Frustrating spins 1/2 on a 13-site fragment of the triangular lattice

All 13 sites have spin s = 1/2. H = Σ J Sᵢ·Sⱼ over 18 bonds:
J = 2 on 4–7, 5–7, 7–9, 7–10
J = 1 on 1–4, 2–5, 3–4, 5–6, 8–9, 9–12, 10–11, 10–13
J = x on 1–3, 2–6, 4–5, 8–12, 9–10, 11–13
As x rises from 0, bound the first point x* at which the ground state's total spin changes.

Bounds are rounded outwards (lower ones down, upper ones up), and the intercepts and slopes of the states' lines are rounded up. Percentages come from the printed bounds.

Write H = A + xB. For x ≤ 0, Lieb–Mattis applies to the sublattices {1,2,3,6,7,8,11,12,13} and {4,5,9,10}, of spins 9×1/2 = 9/2 and 4×1/2 = 2, so S = 5/2. Let E be the lowest energy with S = 5/2, and F that of the other 6 sectors. Certified diagonalization (0.3 s) gives, at x = 0:
S | multiplets | energy ≥ | slope ⟨B⟩ ≤
1/2 | 429 | −5.577 | 1.161
3/2 | 572 | −5.798 | 1.230
5/2 | 429 | −6.035 | 1.316
7/2 | 208 | −4.548 | 1.439
9/2 | 65 | −2.959 | 1.495
11/2 | 12 | −1.266 | 1.501
The one sector left out has energy ≥ 3.999.

Split B into solvable pieces:
  S₁·S₃ ≥ −(1/2)×(1/2 + 1) = −0.75; likewise S₂·S₆, S₈·S₁₂ and S₁₁·S₁₃
  S₄·S₅ ≥ −(1/2)×(1/2 + 1) = −0.75; likewise S₉·S₁₀
So B ≥ −4×0.75 − 2×0.75 = −4.5. By Weyl, F ≥ −5.798 − 4.5x while E's state at x = 0 gives E ≤ −6.034 + 1.316x, so x* ≥ 0.236/5.816 ≥ 0.0405.

E and F are concave, so they lie above their chords and below their states' lines ⟨A⟩ + x⟨B⟩. The spin holds while one of E's lines is under F's chords, and has changed once one of F's lines is under E's chords. A coarse scan first finds the spin changed at x = 1, so start there.
x = 1: E ≥ −4.793 with line −5.939 + 1.148x, and F ≥ −5.501 (S = 1/2) with line −1.999 − 3.499x.
  −6.034 + 1.316x minus F's chord is −0.236 at 0 and 0.783 at 1, so x* ≥ 1×0.236/1.019 ≥ 0.23.
  −1.999 − 3.499x minus E's chord is 4.036 at 0 and −0.705 at 1, so x* ≤ 1×4.036/4.741 ≤ 0.86.
x = 0.5: E ≥ −5.393 with line −6.016 + 1.248x, and F ≥ −5.242 (S = 3/2) with line −5.377 + 0.272x.
  [0, 0.5] is safe: at worst, at 0.5, −5.392 < −5.242.
  −6.016 + 1.248x minus F's chord is −0.15 at 0.5 and 0.733 at 1, so x* ≥ 0.5 + 0.5×0.15/0.883 ≥ 0.584.
  −5.377 + 0.272x minus E's chord is 0.152 at 0.5 and −0.312 at 1, so x* ≤ 0.5 + 0.5×0.152/0.464 ≤ 0.664.
x = 0.7: E ≥ −5.147 with line −5.994 + 1.212x, and F ≥ −5.191 (S = 3/2) with line −5.353 + 0.232x.
  −5.994 + 1.212x minus F's chord is −0.146 at 0.5 and 0.0454 at 0.7, so x* ≥ 0.5 + 0.2×0.146/0.1914 ≥ 0.6525.
  −5.353 + 0.232x minus E's chord is 0.156 at 0.5 and −0.0436 at 0.7, so x* ≤ 0.5 + 0.2×0.156/0.1996 ≤ 0.6564.
x = 0.655: E ≥ −5.2014 with line −6.0005 + 1.2202x, and F ≥ −5.2014 (S = 3/2) with line −5.3596 + 0.2417x.
  −6.0005 + 1.2202x minus F's chord is −0.1484 at 0.5 and 0.000131 at 0.655, so x* ≥ 0.5 + 0.155×0.1484/0.148531 ≥ 0.6548.
  −5.3596 + 0.2417x minus E's chord is 0.0001135 at 0.655 and −0.04341 at 0.7, so x* ≤ 0.655 + 0.045×0.0001135/0.0435235 ≤ 0.6552.

So 0.6548 ≤ x* ≤ 0.6552. The width is 0.061% of the lower end, and Weyl's bound reached 6.2% of that end. To first order in x, S = 3/2 would cross at (−5.798 + 6.035)/(1.316 − 1.23) ≈ 2.76. Classical spins start to cant near 0.500. Further diagonalization finds a ground state with S = 3/2 at x = 0.657; S = 1/2 or 3/2 (tied to rounding) at x = 1; S = 1/2 at x = 1.5, 2, 3, 5 and 10.